Cluster expansion of a lattice gas on the fcc lattice: how to share the energy among clusters

The infinite fcc lattice consists of the integer points (x, y, z) with x + y + z even, with metric R² = x² + y² + z². Each site has an occupation n = 0 or 1, and H = Σ V nᵢnⱼ + Σ W nᵢnⱼnₖ + Σ Y nᵢnⱼnₖnₗ − Σ μ nᵢ, counting each pair once, with couplings labelled by symmetry class. W acts on every image of the equilateral triangle (0,0,0), (1,1,0), (1,0,1) (8 per site). Y acts on every image of the regular tetrahedron (0,0,0), (1,1,0), (1,0,1), (0,1,1) (2 per site).

class | R² | example | pairs per site
1 | 2 | (0,0,0) to (1,1,0) | 6
2 | 4 | (0,0,0) to (2,0,0) | 3
3 | 6 | (0,0,0) to (2,1,1) | 12

Bound the ground-state energy per site, E₀, for (V₁, V₂, V₃, W, Y, μ) = (6, 3, −2, 2, −2, 10), (3, 1, 1, 1, −1, 19) and (3, 2, 2, 1, 1, 56).

With spatial averages θ = ⟨n⟩, P = ⟨nᵢnⱼ⟩, T = ⟨nᵢnⱼnₖ⟩ and U = ⟨nᵢnⱼnₖnₗ⟩, the energy per site is E = 6V₁P₁ + 3V₂P₂ + 12V₃P₃ + 8WT + 2YU − μθ. If a cluster's energy ε averages to E over its symmetry images, then E₀ ≥ min ε. Equal shares divide each coefficient by the number of such terms in the cluster. Optimized shares, from a linear program, move weight between terms that are congruent under the lattice's symmetries. Consistent marginals also allow differences of congruent products that are not in H, which average to zero too. Every bound is checked exactly on all states. The clusters need not be nested, and a site's letter also stands for its value.

sites | cluster | terms in θ, P₁, P₂, P₃, T, U | states up to symmetry
6 | a (0,0,0), b (2,0,0), c (1,1,0), d (1,0,1), e (0,1,1), f (2,1,1) | 6, 11, 2, 2, 8, 2 | 21
7 | a (1,0,−1), b (1,−1,0), c (0,0,0), d (2,0,0), e (1,1,0), f (1,0,1), g (0,1,1) | 7, 15, 3, 3, 11, 1 | 40
10 | a (0,0,0), b (1,1,0), c (2,2,0), d (1,0,1), e (0,1,1), f (2,1,1), g (1,2,1), k (2,0,2), l (1,1,2), m (0,2,2) | 10, 24, 3, 12, 20, 4 | 90
13 | a (1,0,−1), b (0,1,−1), c (2,1,−1), d (1,2,−1), e (0,0,0), f (2,0,0), g (1,1,0), k (0,2,0), l (2,2,0), m (1,0,1), o (0,1,1), p (2,1,1), r (1,2,1) | 13, 36, 12, 24, 32, 8 | 288
14 | a (0,0,0), b (2,0,0), c (1,1,0), d (0,2,0), e (2,2,0), f (1,0,1), g (0,1,1), k (2,1,1), l (1,2,1), m (0,0,2), o (2,0,2), p (1,1,2), r (0,2,2), s (2,2,2) | 14, 36, 15, 24, 32, 8 | 554

The 7-site cluster can be checked by hand. The table below lists its states up to symmetry, with their sums of the terms in θ, P₁, P₂, P₃, T, U, and their energies.
For (6, 3, −2, 2, −2, 10), equal shares for (θ, P₁, P₂, P₃, T, U) are (−10/7, 12/5, 3, −8, 16/11, −4), which gives ε₁ ≥ −8108/385. Adding (94/7)g − (11/7)(c + e + f) − (61/21)(a + b + d) − (32/5)(cg + eg + fg) − (11/15)(ce + cf + ef) + (3/5)(ac + ae + bc + bf + de + df) + (89/15)(ab + ad + bd) + (62/33)(ceg + cfg + efg) − (47/33)(ace + bcf + def) − (5/11)(abc + ade + bdf) − (acf + aef + bce + bef + cde + cdf) + (abe + abf + acd + adf + bcd + bde), which averages to 0, gives ε₁′ ≥ −13/3.
For (3, 1, 1, 1, −1, 19), equal shares are (−19/7, 6/5, 1, 4, 8/11, −2), which gives ε₂ ≥ −166/35. Adding −(9/7)g + (12/7)(c + e + f) − (9/7)(a + b + d) − (1/5)(cg + eg + fg) − (11/5)(ce + cf + ef) − (1/5)(ac + ae + bc + bf + de + df) + (14/5)(ab + ad + bd) + (3/11)(ceg + cfg + efg) + (3/11)(ace + bcf + def) + (14/11)cef − (32/33)(abc + ade + bdf) + (acf + aef + bce + bef + cde + cdf) − (abe + abf + acd + adf + bcd + bde), which averages to 0, gives ε₂′ ≥ −4.
For (3, 2, 2, 1, 1, 56), equal shares are (−8, 6/5, 2, 8, 8/11, 2), which gives ε₃ ≥ −1292/55. Adding −8g + (88/19)(c + e + f) − (112/57)(a + b + d) + (128/285)(cg + eg + fg) − (6/5)(ce + cf + ef) + (16/95)(ac + ae + bc + bf + de + df) + (118/285)(ab + ad + bd) + (248/627)(ceg + cfg + efg) − (764/627)(ace + bcf + def) − (680/209)cef − (20/209)(abc + ade + bdf) + (1256/209)abd + (58/57)(acef + bcef + cdef) + (28/57)(abce + abcf + acde + adef + bcdf + bdef) − 2(abcd + abde + abdf) + (28/57)(abcef + acdef + bcdef) − (28/57)(abcde + abcdf + abdef), which averages to 0, gives ε₃′ ≥ −348/19.

abcdefg | sums of its terms | 385ε₁ | 33ε₁′ | 385ε₂ | 33ε₂′ | 55ε₃ | 57ε₃′
0000000 | 0, 0, 0, 0, 0, 0 | 0 | 0 | 0 | 0 | 0 | 0
0000001 | 1, 0, 0, 0, 0, 0 | −550 | 396 | −1045 | −132 | −440 | −912
0000010 | 1, 0, 0, 0, 0, 0 | −550 | −99 | −1045 | −33 | −440 | −192
0000011 | 2, 1, 0, 0, 0, 0 | −176 | 165 | −1628 | −132 | −814 | −1010
0000110 | 2, 1, 0, 0, 0, 0 | −176 | −143 | −1628 | −99 | −814 | −384
0000111 | 3, 3, 0, 0, 1, 0 | 1682 | 99 | −1469 | −132 | −1082 | −1044
0001000 | 1, 0, 0, 0, 0, 0 | −550 | −143 | −1045 | −132 | −440 | −568
0001001 | 2, 0, 0, 1, 0, 0 | −4180 | −11 | −550 | −132 | −440 | −1024
0001010 | 2, 1, 0, 0, 0, 0 | −176 | −143 | −1628 | −132 | −814 | −682
0001011 | 3, 2, 0, 1, 0, 0 | −2882 | −143 | −671 | −99 | −748 | −1044
0001110 | 3, 3, 0, 0, 1, 0 | 1682 | −87 | −1469 | −132 | −1082 | −824
0001111 | 4, 5, 0, 1, 2, 0 | 460 | −109 | 230 | −33 | −910 | −1028
0010110 | 3, 3, 0, 0, 1, 0 | 1682 | −84 | −1469 | −132 | −1082 | −720
0010111 | 4, 6, 0, 0, 4, 1 | 4044 | 114 | −1058 | −132 | −1094 | −1044
0011000 | 2, 0, 1, 0, 0, 0 | 55 | −143 | −1705 | −132 | −770 | −646
0011001 | 3, 1, 1, 1, 0, 0 | −2651 | −143 | −748 | −99 | −704 | −1008
0011010 | 3, 2, 1, 0, 0, 0 | 1353 | −121 | −1826 | −132 | −1078 | −760
0011011 | 4, 4, 1, 1, 1, 0 | 131 | −143 | −127 | −33 | −906 | −964
0011110 | 4, 5, 1, 0, 2, 0 | 4695 | 5 | −925 | −66 | −1240 | −988
0011111 | 5, 8, 1, 1, 5, 1 | 3977 | −61 | 1026 | 66 | −812 | −856
0101000 | 2, 1, 0, 0, 0, 0 | −176 | −11 | −1628 | −132 | −814 | −1044
0101001 | 3, 1, 0, 2, 0, 0 | −6886 | −143 | 407 | 0 | −374 | −1044
0101010 | 3, 3, 0, 0, 1, 0 | 1682 | 121 | −1469 | −107 | −1082 | −1044
0101011 | 4, 4, 0, 2, 1, 0 | −4104 | −143 | 1028 | 58 | −576 | −950
0101100 | 3, 2, 1, 0, 0, 0 | 1353 | 121 | −1826 | −132 | −1078 | −1044
0101101 | 4, 3, 1, 2, 0, 0 | −4433 | −143 | 671 | 33 | −572 | −950
0101110 | 4, 5, 1, 0, 2, 0 | 4695 | 276 | −925 | −74 | −1240 | −1044
0101111 | 5, 7, 1, 2, 3, 0 | 393 | −10 | 2314 | 157 | −628 | −792
0111100 | 4, 4, 2, 0, 0, 0 | 3806 | 242 | −1562 | −99 | −1276 | −1044
0111101 | 5, 6, 2, 2, 1, 0 | −496 | −44 | 1677 | 132 | −664 | −792
0111110 | 5, 8, 2, 0, 4, 0 | 9192 | 468 | 361 | 58 | −1292 | −1044
0111111 | 6, 11, 2, 2, 7, 1 | 5394 | 138 | 3852 | 322 | −424 | −456
1101000 | 3, 3, 0, 0, 1, 0 | 1682 | 444 | −1469 | 24 | −1082 | −1044
1101001 | 4, 3, 0, 3, 1, 0 | −8108 | 48 | 2106 | 288 | −202 | −588
1101010 | 4, 5, 1, 0, 2, 0 | 4695 | 741 | −925 | 16 | −1240 | −1044
1101011 | 5, 6, 1, 3, 2, 0 | −4171 | 213 | 3112 | 313 | −294 | −494
1101110 | 5, 8, 2, 0, 4, 0 | 9192 | 1028 | 361 | 74 | −1292 | −1044
1101111 | 6, 10, 2, 3, 5, 0 | 1810 | 478 | 5140 | 437 | −240 | −336
1111110 | 6, 12, 3, 0, 8, 0 | 15733 | 1353 | 2669 | 264 | −1198 | −930
1111111 | 7, 15, 3, 3, 11, 1 | 8855 | 759 | 7700 | 660 | 110 | 114

For (6, 3, −2, 2, −2, 10), take particles only where x − z ≡ 0 mod 3 (3-site cell, space group Immm). Its moments (θ, P₁, P₂, P₃, T, U) are (1/3, 1/18, 1/9, 1/6, 0, 0), so E₀ ≤ −13/3. The table gives a lowest state of each cluster under equal shares, and its lower bounds. Gaps, in brackets, are relative to the ordering energy (a uniformly random configuration’s energy minus this one’s), 2 + 13/3 = 19/3. An entry “same” repeats the bound to its left.

sites | lowest state | equal | optimized | marginals
6 | 010010 | −46/3 (174%) | −19/2 (82%) | same
7 | 1101001 | −8108/385 (264%) | −9/2 (2.6%) | −13/3
10 | 0011100101 | −17/2 (66%) | −13/3 | same
13 | 0011100101010 | −185/26 (44%) | −11/2 (18%) | same
14 | 00101110001011 | −57/10 (22%) | −13/3 | same

So E₀ = −13/3. On 6 sites equal shares pick 010010, which, averaged over the cluster's symmetries, gives ⟨c⟩ = 0 but ⟨a⟩ = 1/2, although these are congruent. On 7 sites optimized shares still allow 0000110 (1/4), 0001000 (1/6), 0001010 (1/4), 0001011 (1/12), 0101001 (1/12) and 0101101 (1/6), which give ⟨abe⟩ = 1/36 but ⟨acf⟩ = 0.

For (3, 1, 1, 1, −1, 19), take particles only at (0,0,0), with periods (2,0,0), (0,2,0), (0,0,2) (4-site cell, L1₂ order). Its moments are (1/4, 0, 1/4, 0, 0, 0), so E₀ ≤ −4. Gaps, in brackets, are relative to the ordering energy, −3/8 + 4 = 29/8.

sites | lowest state | equal | optimized | marginals
6 | 000011 | −29/6 (23%) | −71/15 (20%) | same
7 | 0011010 | −166/35 (20%) | −55/13 (6.4%) | −4
10 | 1010000101 | −38/5 (99%) | −4 | same
13 | 0000110110000 | −63/13 (23%) | −4 | same
14 | 11011000011011 | −296/35 (123%) | −4 | same

So E₀ = −4.

For (3, 2, 2, 1, 1, 56), take particles only where y ≡ 0 mod 2 (2-site cell, L1₀ order). Its moments are (1/2, 1/6, 1/2, 1/6, 0, 0), so E₀ ≤ −18. Gaps, in brackets, are relative to the ordering energy, −119/8 + 18 = 25/8.

sites | lowest state | equal | optimized | marginals
6 | 001111 | −797/33 (197%) | −21 (96%) | same
7 | 0111110 | −1292/55 (176%) | −204/11 (17%) | −348/19 (10%)
10 | 1010000111 | −45/2 (144%) | −348/19 (10%) | same
13 | 0110110110110 | −240/13 (15%) | −18 | same
14 | 11011000011011 | −136/5 (294%) | −18 | same

So E₀ = −18.

The linear programs for the two largest clusters took 0.1 s on 13 sites and 0.2 s on 14 sites.